Onsager's bound for W¹⁸⁺

In atomic units and in the continuum, 56 electrons around a fixed charge 74 have H = Σ (pᵢ²/2 − 74/rᵢ) + Σ 1/rᵢⱼ, with 1540 pairs. Bound the lowest energy E.

Final and intermediate bounds are rounded outwards (lower ones down, upper ones up), with their coefficients rounded in the safe direction. Gaps and percentages come from the printed numbers.

1. Bare shells. The repulsion is positive and can be dropped. The levels −2738/n², with 2n² places each, fill as 2, 8, 18, 28, so E ≥ −2738·(2 + 8/4 + 18/9 + 28/16) = −42439/2 ≥ −21220.

2. Screened shells. Let v = δ/(e^(δr) − 1). Lowering the centrifugal 1/r² to v² + δv makes −74v solvable (Eckart), with levels −(74/n − nδ/2)²/2 for all ℓ < n. Once n²δ ≥ 148 a level counts as 0, which is higher. Their filled sum is at least
S = −(74 − δ/2)² − 4(37 − δ)² − 9(74/3 − 3δ/2)² − 14(37/2 − 2δ)² = −42439/2 + 2072δ − 161δ²/2.
A cloud with potential Q(1/r − v) turns p²/2 − 74/r into Q/74 of the screened operator plus 1 − Q/74 of the bare one, and each is filled separately.

3. Onsager's inequality. The kernel (1 − e^(−μr))/r < 1/r is positive definite, and completing its square about a potential u(r)/r with u(0) = 0 gives Σ 1/rᵢⱼ ≥ Σ u(rᵢ)/rᵢ − ½∫(u′² + u″²/μ²)dr − 28μ. For u = Q(1 − rv) the integral term is Q²(δ + δ³/(5μ²))(15 − π²)/36, and (15 − π²)/36 < 1/7. The best μ/δ is near (Q²/490)^(1/3). Here and below, the rows show the best Q from a scan of integers, and a few others.
Q = 28, μ = 1.2δ: E ≥ (14/37)S − (23/37)·21220 − (784/7 + 784/(35·1.2²) + 56·1.2/2)δ ≥ −21220 + 622.8δ − 30.46δ², at least −18040 for δ = 10.
Q = 42, μ = 1.5δ: E ≥ (21/37)S − (16/37)·21220 − (1764/7 + 1764/(35·1.5²) + 56·1.5/2)δ ≥ −21220 + 859.6δ − 45.69δ², at least −17180 for δ = 9.4.
Q = 56, μ = 1.9δ: E ≥ (28/37)S − (9/37)·21220 − (3136/7 + 3136/(35·1.9²) + 56·1.9/2)δ ≥ −21220 + 1041δ − 60.92δ², at least −16780 for δ = 8.5.
Q = 65, μ = 2.1δ: E ≥ (65/74)S − (9/74)·21220 − (4225/7 + 4225/(35·2.1²) + 56·2.1/2)δ ≥ −21220 + 1130δ − 70.71δ², at least −16710 for δ = 8.

4. A trial state. For this bound, take the filling 1s² 2p⁶ 2s² 3d¹⁰ 3s² 3p⁶ 4f¹⁴ 4s² 4p⁶ 4d⁶, which needn't be the atom's own. Average over determinants and drop exchange. By Newton's theorem each pair repels by at most ⟨1/r⟩ of its later member, so each subshell sees a point charge Z* and can be hydrogenic. Within a nodeless one there is a further factor 1 − C(4n, 2n)/16ⁿ, at most 5/8 for 1s, 0.73 for 2p, 0.78 for 3d and 0.81 for 4f. Some combination of hydrogenic 3d and 4d is orthogonal to the 3d already chosen, and serves as 4d with energy at most −Z*²/32; likewise for 2s, 3s, 3p, 4s and 4p.
1s²: Z* = 74 − 5/16 = 73.6875, energy −2·73.6875²/2 ≤ −5429
2p⁶: Z* = 74 − 2 − 2.5·0.73 = 70.175, energy −6·70.175²/8 ≤ −3693
2s²: Z* = 74 − 8 − 0.5 = 65.5, energy −2·65.5²/8 ≤ −1072
3d¹⁰: Z* = 74 − 10 − 4.5·0.78 = 60.49, energy −10·60.49²/18 ≤ −2032
3s²: Z* = 74 − 20 − 0.5 = 53.5, energy −2·53.5²/18 ≤ −318
3p⁶: Z* = 74 − 22 − 2.5 = 49.5, energy −6·49.5²/18 ≤ −816
4f¹⁴: Z* = 74 − 28 − 6.5·0.81 = 40.735, energy −14·40.735²/32 ≤ −725
4s²: Z* = 74 − 42 − 0.5 = 31.5, energy −2·31.5²/32 ≤ −62
4p⁶: Z* = 74 − 44 − 2.5 = 27.5, energy −6·27.5²/32 ≤ −141
4d⁶: Z* = 74 − 50 − 2.5 = 21.5, energy −6·21.5²/32 ≤ −86
The sum is −14374, and rounding up, E ≤ −14370.

Result: −16710 ≤ E ≤ −14370. Relative to the trial state's total binding, 14370, the gaps are 47.7% (no repulsion) and 16.3% (Onsager). Screening with Q = 65 closes 65.8% of the first gap.

Uncertified slack: at Q = 65 and δ = 8 the true one-particle levels are 1s² −2485, 2s² −453, 2p⁶ −448, 3s² −107, 3p⁶ −103, 3d¹⁰ −94, 4s² −21, 4p⁶ −18, 4d¹⁰ −12, 5s² −5.9, 5p⁶ −5.1, 5d² −3.7. They sum to about −10656, against (65/74)S − (9/74)·21220 ≈ −11185, so step 2 loses 529. A numerical mean field with exchange gives −15169, which is 799 below the trial bound. That leaves 1012 of the gap 2340 to Onsager's step and that estimate's own error.

Second case. Onsager's bound for Au²³⁺. 56 electrons around a fixed charge 79 have H = Σ (pᵢ²/2 − 79/rᵢ) + Σ 1/rᵢⱼ, with 1540 pairs.

1. Bare shells. The levels −6241/(2n²), with 2n² places each, fill as 2, 8, 18, 28, so E ≥ −(6241/2)·(2 + 8/4 + 18/9 + 28/16) = −193471/8 ≥ −24190.

2. Screened shells. Their filled sum is at least
S = −(79 − δ/2)² − 4(79/2 − δ)² − 9(79/3 − 3δ/2)² − 14(79/4 − 2δ)² = −193471/8 + 2212δ − 161δ²/2.

3. Onsager's inequality. The kernel (1 − e^(−μr))/r < 1/r is positive definite, and completing its square about a potential u(r)/r with u(0) = 0 gives Σ 1/rᵢⱼ ≥ Σ u(rᵢ)/rᵢ − ½∫(u′² + u″²/μ²)dr − 28μ. The best μ/δ is near (Q²/490)^(1/3).
Q = 28, μ = 1.2δ: E ≥ (28/79)S − (51/79)·24190 − (784/7 + 784/(35·1.2²) + 56·1.2/2)δ ≥ −24190 + 622.8δ − 28.54δ², at least −20800 for δ = 11.
Q = 42, μ = 1.5δ: E ≥ (42/79)S − (37/79)·24190 − (1764/7 + 1764/(35·1.5²) + 56·1.5/2)δ ≥ −24190 + 859.6δ − 42.80δ², at least −19880 for δ = 10.
Q = 56, μ = 1.9δ: E ≥ (56/79)S − (23/79)·24190 − (3136/7 + 3136/(35·1.9²) + 56·1.9/2)δ ≥ −24190 + 1041δ − 57.07δ², at least −19450 for δ = 9.1.
Q = 65, μ = 2.1δ: E ≥ (65/79)S − (14/79)·24190 − (4225/7 + 4225/(35·2.1²) + 56·2.1/2)δ ≥ −24190 + 1130δ − 66.24δ², at least −19380 for δ = 8.5.

4. A trial state.
1s²: Z* = 79 − 5/16 = 78.6875, energy −2·78.6875²/2 ≤ −6191
2p⁶: Z* = 79 − 2 − 2.5·0.73 = 75.175, energy −6·75.175²/8 ≤ −4238
2s²: Z* = 79 − 8 − 0.5 = 70.5, energy −2·70.5²/8 ≤ −1242
3d¹⁰: Z* = 79 − 10 − 4.5·0.78 = 65.49, energy −10·65.49²/18 ≤ −2382
3s²: Z* = 79 − 20 − 0.5 = 58.5, energy −2·58.5²/18 ≤ −380
3p⁶: Z* = 79 − 22 − 2.5 = 54.5, energy −6·54.5²/18 ≤ −990
4f¹⁴: Z* = 79 − 28 − 6.5·0.81 = 45.735, energy −14·45.735²/32 ≤ −915
4s²: Z* = 79 − 42 − 0.5 = 36.5, energy −2·36.5²/32 ≤ −83
4p⁶: Z* = 79 − 44 − 2.5 = 32.5, energy −6·32.5²/32 ≤ −198
4d⁶: Z* = 79 − 50 − 2.5 = 26.5, energy −6·26.5²/32 ≤ −131
The sum gives E ≤ −16750.

Result: −19380 ≤ E ≤ −16750. Relative to the trial state's total binding, 16750, the gaps are 44.4% (no repulsion) and 15.7% (Onsager). Screening with Q = 65 closes 64.7% of the first gap.

Uncertified slack: at Q = 65 and δ = 8.5 the true one-particle levels are 1s² −2852, 2s² −534, 2p⁶ −529, 3s² −137, 3p⁶ −132, 3d¹⁰ −123, 4s² −33, 4p⁶ −30, 4d¹⁰ −24, 4f¹⁰ −13. They sum to about −12858, against (65/79)S − (14/79)·24190 ≈ −13500, so step 2 loses 642. A numerical mean field with exchange gives −17646, which is 896 below the trial bound. That leaves 1092 of the gap 2630 to Onsager's step and that estimate's own error.